Casimir bounds for spins 5/2 on a 14-site fragment of the honeycomb lattice

All 14 sites have spin s = 5/2. H = Σ J Sᵢ·Sⱼ over 15 bonds:
J = 4 on 1–2, 1–5, 2–6, 4–5, 5–8, 7–10, 9–13, 10–11, 10–14, 13–14
J = 2 on 6–9
J = 1 on 3–7, 6–7, 8–9, 8–12
Bound E₀, the lowest of its 7.8×10¹⁰ energies, by splitting H into solvable pieces.

Bounds, including those in the coupled state's steps, are rounded outwards (lower ones down, upper ones up). Gaps, the slack and its shares come from the printed numbers.

If H is a sum of pieces, E₀ is at least the sum of their lowest eigenvalues. S(A) sums the spins on the sites A, so S(A)² = Σ s(s+1) + 2Σ Sᵢ·Sⱼ. Two such spins of sizes a and b, coupled to c (written a ⊗ b → c), have S(A)·S(B) = [c(c+1) − a(a+1) − b(b+1)]/2. Images are under (1 14)(2 13)(3 12)(4 11)(5 10)(6 9)(7 8).

Minimizing each bond, E₀ ≥ −10×4×(5/2)×(5/2 + 1) − 4×(5/2)×(5/2 + 1) − 2×(5/2)×(5/2 + 1) = −402.5. That would need S₅·S(1,4,8) = −3×8.75 = −26.25, below its minimum −21.25.

A star is a site with some of its neighbours. A linear program shares the couplings among stars:
  4 S₅·S(1,4,8) ≥ −4×(5/2)×(15/2 + 1) = −85; likewise S₁₀·S(7,11,14)
  4 S₂·S(1,6) ≥ −4×(5/2)×(5 + 1) = −60; likewise S₁₃·S(9,14)
  S₇·S(3,6) ≥ −(5/2)×(5 + 1) = −15; likewise S₈·S(9,12)
  2 S₆·S₉ ≥ −2×(5/2)×(5/2 + 1) = −17.5
So E₀ ≥ −2×85 − 2×60 − 2×15 − 17.5 = −337.5.

Any state's mean energy bounds E₀ from above. A collinear state with 2, 5, 7, 9, 11, 12, 14 down satisfies every bond and gives −10×25 − 12.5 − 4×6.25 = −287.5. In a coupled state Sᵢ acts as gᵢS(A) (projection theorem), with g = 1 at first. Joining A to B adds the energy K times the product S(A)·S(B), where K = Σ J gᵢgⱼ over the bonds between them:
  Align S(1,4,8) to 15/2: g = 1/3.
  Align S(7,11,14) to 15/2: g = 1/3.
  S(1,4,8) with S₅, 15/2 ⊗ 5/2 → 5: product (30 − 63.75 − 8.75)/2 = −21.25, K = 3×4×(1/3) = 4, energy −85; g scales by (63.75 − 21.25)/30 = 17/12 and −5/12.
  S(7,11,14) with S₁₀, 15/2 ⊗ 5/2 → 5: product (30 − 63.75 − 8.75)/2 = −21.25, K = 3×4×(1/3) = 4, energy −85; g scales by (63.75 − 21.25)/30 = 17/12 and −5/12.
  S(1,4,5,8) with S₆, 5 ⊗ 5/2 → 15/2: product (63.75 − 30 − 8.75)/2 = 12.5, K = 0, energy 0; g scales by (30 + 12.5)/63.75 = 2/3 and 1/3.
  S(1,4,5,6,8) with S₂, 15/2 ⊗ 5/2 → 5: product (30 − 63.75 − 8.75)/2 = −21.25, K = 4×(17/54) + 4×(1/3) = 70/27, energy −2975/54; g scales by (63.75 − 21.25)/30 = 17/12 and −5/12.
  S(1,2,4,5,6,8) with S₃, 5 ⊗ 5/2 → 15/2: product (63.75 − 30 − 8.75)/2 = 12.5, K = 0, energy 0; g scales by (30 + 12.5)/63.75 = 2/3 and 1/3.
  S(7,10,11,14) with S₉, 5 ⊗ 5/2 → 15/2: product (63.75 − 30 − 8.75)/2 = 12.5, K = 0, energy 0; g scales by (30 + 12.5)/63.75 = 2/3 and 1/3.
  S(1…6,8) with S₁₂, 15/2 ⊗ 5/2 → 5: product (30 − 63.75 − 8.75)/2 = −21.25, K = 1×(289/972) = 289/972, energy < −6.318; g scales by (63.75 − 21.25)/30 = 17/12 and −5/12.
  S(1…6,8,12) with S(7,9,10,11,14), 5 ⊗ 15/2 → 5/2: product (8.75 − 30 − 63.75)/2 = −42.5, K = 1×(17/54)×(17/36) + 1×(17/54)×(289/648) + 2×(1/3)×(289/648) + 1×(1/3)×(4913/11664) = 3179/4374, energy < −30.888; g scales by (30 − 42.5)/8.75 = −10/7 and 17/7.
  S(1…12,14) with S₁₃, 5/2 ⊗ 5/2 → 0: product (0 − 8.75 − 8.75)/2 = −8.75, K = 4×(17/21) + 4×(289/378) = 170/27, energy −2975/54.
So E₀ ≤ −2×85 − 2×2975/54 − 6.318 − 30.888 < −317.39, with S = 0.

method | certified E₀ | relative gap to −324.41
15 bonds | ≥ −402.50 | 24%
+ 28 stars | ≥ −337.50 | 4.0%
+ mixtures of S(A)², S(B)², S(A)·S(B) on pairs, ≤ 6 connected sites, stars or bicliques (0.6 s) | ≥ −337.50 | 4.0%
SDP, ⟨O†O⟩ ≥ 0 for O linear in the spins (49 moments, <0.1 s) | ≥ −402.51 | 24%
SDP, O quadratic (2177 moments, 7 s) | ≥ −324.93 | 0.16%
collinear | ≤ −287.50 | 11%
coupled | ≤ −317.39 | 2.2%
matrix-product state (80 multiplets kept, S = 0, 3 s) | ≤ −324.41 | 0

Uncertified ⟨Sᵢ·Sⱼ⟩, averaged over images, in the matrix-product state (coupled state in brackets): −7.29 (−6.69) on 1–2, −6.76 (−7.08) on 1–5, −7.30 (−7.08) on 2–6, −7.22 (−6.32) on 3–7, −7.25 (−7.08) on 4–5, −6.97 (−7.08) on 5–8, −6.08 (−5.97) on 6–7, −6.61 (−6.32) on 6–9. The last split's slack, −324.41 + 337.5 = 13.09, divides among its pieces by how far their means in that state (from unrounded correlations) exceed their minima:
piece | mean | minimum | share with images
2 S₆·S₉ | −13.2 | −17.5 | 33%
S₇·S(3,6) | −13.3 | −15 | 26%
4 S₂·S(1,6) | −58.36 | −60 | 25%
4 S₅·S(1,4,8) | −83.94 | −85 | 16%